Slowest relaxation of a stirred mixture of 4 species

N particles react by
A + C ⇌ A + D, k = 2 forward, 3 back
A + C ⇌ 2B, k = 4 forward, 3 back
A + D ⇌ 2B, k = 2 forward, 1 back
B + C ⇌ B + D, k = 2 forward, 3 back
2C ⇌ 2D, k = 4 forward, 9 back
C + D ⇌ 2D, k = 2 forward, 3 back
at rates k·nn′/N, or k·n(n − 1)/N for like reactants. Bound the master equation's least nonzero decay rate Δ, over all compositions, as N → ∞.

All bounds are rounded outwards (lower ones down, upper ones up).

Write dp/dt = −Hp/N. Detailed balance holds at A:B:C:D = 1:2:3:2, so H is similar to a sum of positive terms hᵢⱼ, one for each pair of particles. It conserves n(B) + 2n(C) + 2n(D). Two particles: H = [[6,−3,−6], [−2,5,−2], [−4,−2,8]] on AC,AD,BB; H = [[2,−3], [−2,3]] on BC,BD; H = [[8,0,−18], [0,2,−6], [−8,−2,24]] on CC,CD,DD; and H = 0 on any other pair. So a pair term has norm at most 30.748.

Upper bounds. The fractions obey a′ = −4ac − 2ad + 4b², b′ = 8ac + 4ad − 8b², c′ = −6ac + 3ad + 3b² − 2bc + 3bd − 8c² − 2cd + 21d², d′ = 2ac − 5ad + b² + 2bc − 3bd + 8c² + 2cd − 21d². Near an equilibrium, linear observables are eigenfunctions up to an error of order 1/√N, so each nonzero eigenvalue x of the linearized dynamics is at least Δ. Among the species present, its matrix is minus the Jacobian. For absent species it is instead minus the rate matrix of one such particle in that background, which counts as lost when a reaction leaves two of them. A search for equilibria with low x gave these examples. By composition A:B:C:D,
1:0:0:0 has [[0,0,0,0], [0,0,0,0], [0,0,6,−3], [0,0,−2,5]], x²(x − 3)(x − 8) = 0, so Δ ≤ 3.
0:0:3:2 has [[16,0,0,0], [0,0,0,0], [0,0,52,−78], [0,0,−52,78]]/5, x²(5x − 16)(x − 26) = 0, so Δ ≤ 16/5.
1:12:108:72 has [[576,−96,4,2], [−1152,192,−8,−4], [432,−72,1902,−2847], [144,−24,−1898,2849]]/193, x²(37249x² − 1065167x + 3661272) = 0, so Δ ≤ 3.996.
1:2:3:2 has [[16,−16,4,2], [−32,32,−8,−4], [12,−12,62,−87], [4,−4,−58,89]]/8, x²(8x² − 199x + 944) = 0, so Δ ≤ 6.381.
1:4:12:8 has [[64,−32,4,2], [−128,64,−8,−4], [48,−24,222,−327], [16,−8,−218,329]]/25, x²(625x² − 16975x + 71832) = 0, so Δ ≤ 5.245.

Lower bounds. H² sums products of pair terms that coincide (≥ 0), share one particle (T) or are disjoint (R ≥ 0). If T + tR ≥ κH for n particles and some fixed t, averaging over the n-subsets of N particles gives T + tR(n − 3)/(N − 3) ≥ κH(N − 2)/(n − 2). For large N the left side is at most H², so Δ ≥ κ/(n − 2). For n = 3, κ is the least generalized eigenvalue away from the zero mode. On the classes of connected states on which H acts:
AAC,AAD,ABB: H = [[12,−6,−6], [−4,10,−2], [−8,−4,8]], T = [[84,−66,−30], [−44,62,2], [−40,4,28]], (κ − 3)(κ − 8) = 0, κ = 3
ABC,ABD,BBB: H = [[8,−6,−18], [−4,8,−6], [−4,−2,24]], T = [[84,−24,−306], [−16,50,−78], [−68,−26,384]], 5κ² − 110κ + 477 = 0, κ = (55 − 8√10)/5
ACC,ACD,ADD,BBC,BBD: H = [[20,−3,−18,−6,0], [−4,13,−12,−2,−6], [−8,−4,34,0,−2], [−8,−2,0,12,−6], [0,−4,−4,−4,14]], T = [[264,−30,−360,−108,90], [−40,140,−270,12,−48], [−160,−90,554,64,−58], [−144,12,192,108,−114], [80,−32,−116,−76,130]], 263κ⁴ − 10822κ³ + 144873κ² − 710814κ + 1027332 = 0, κ = 2.482
BCC,BCD,BDD: H = [[12,−3,−18], [−4,7,−12], [−8,−4,30]], T = [[72,−6,−144], [−8,68,−186], [−64,−62,330]], 3κ² − 53κ + 202 = 0, κ = (53 − √385)/6
CCC,CCD,CDD,DDD: H = [[24,0,−18,0], [0,12,−6,−54], [−24,−4,28,−18], [0,−8,−4,72]], T = [[384,0,−360,324], [0,360,60,−2700], [−480,40,548,−1116], [96,−400,−248,3492]], κ³ − 73κ² + 1286κ − 5480 = 0, κ = 6.353
So Δ ≥ 2.48.
For n = 4, t = 1, κ is the least generalized eigenvalue away from the zero mode. On the worst classes of connected states on which H acts:
AAAC,AAAD,AABB: H = [[18,−9,−6], [−6,15,−2], [−12,−6,8]], T + R = [[252,−198,−60], [−132,186,4], [−120,12,56]], (κ − 6)(κ − 16) = 0, κ = 6
AABC,AABD,ABBB: H = [[14,−9,−18], [−6,13,−6], [−8,−4,24]], T + R = [[252,−114,−396], [−76,162,−72], [−176,−48,468]], 8κ² − 261κ + 2010 = 0, κ = 12.46
AACC,AACD,AADD,ABBC,ABBD,BBBB: H = [[32,−6,−18,−6,0,0], [−8,24,−18,−2,−6,0], [−8,−6,44,0,−2,0], [−16,−4,0,18,−9,−36], [0,−8,−8,−6,19,−12], [0,0,0,−4,−2,48]], T + R = [[840,−198,−684,−210,126,216], [−264,570,−792,14,−126,144], [−304,−264,1332,72,−76,24], [−560,28,432,448,−186,−1800], [224,−168,−304,−124,346,−504], [64,32,16,−200,−84,1920]], κ = 7.852
ABCC,ABCD,ABDD,BBBC,BBBD: H = [[24,−6,−18,−18,0], [−8,18,−18,−6,−18], [−8,−6,40,0,−6], [−8,−2,0,30,−9], [0,−4,−4,−6,33]], T + R = [[552,−108,−468,−702,378], [−144,422,−600,6,−522], [−208,−200,1044,216,−288], [−312,2,216,804,−486], [112,−116,−192,−324,918]], κ = 13.13
ACCC,ACCD,ACDD,ADDD,BBCC,BBCD,BBDD: H = [[42,−3,−18,0,−6,0,0], [−6,29,−12,−54,−2,−6,0], [−24,−8,44,−27,0,−2,−6], [0,−8,−6,87,0,0,−2], [−12,−2,0,0,24,−6,−18], [0,−8,−4,0,−8,20,−18], [0,0,−4,−6,−8,−6,44]], T + R = [[1464,−108,−936,648,−312,90,216], [−216,1032,−294,−4212,−8,−180,324], [−1248,−196,1758,−2538,224,−30,−360], [192,−624,−564,5874,32,72,−212], [−624,−8,336,216,504,−150,−540], [240,−240,−60,648,−200,454,−768], [192,144,−240,−636,−240,−256,1340]], κ = 5.911
So Δ ≥ 2.95.

Lower bounds on Δ as n grows. Knabe's version uses only the n-particle gap ε and the pair term's norm, and the other columns are κ/(n − 2):
n | largest matrix | gap ε of H ≥ | Knabe (ε − 30.748)/(n − 2) | t = 0 | t = 1 | t = 100 | seconds
3 | 5 | 9.671 | none | 2.48 | 2.48 | 2.48 | 0.05
4 | 7 | 15.57 | none | 2.86 | 2.955 | 3 | 0.08
5 | 9 | 18.78 | none | 2.988 | 3 | 3 | 0.09
7 | 15 | 24.95 | none | 3 | 3 | 3 | 0.1
10 | 26 | 34.05 | 0.412 | 3 | 3 | 3 | 0.2
15 | 51 | 49.1 | 1.41 | 3 | 3 | 3 | 0.8
25 | 126 | 79.14 | 2.104 | 3 | 3 | 3 | 11

So Δ = 3 exactly. A worst state (uncertified) at n = 25, t = 100 has mean composition 96:1:1:2%, against 100:0:0:0% for the best equilibrium above.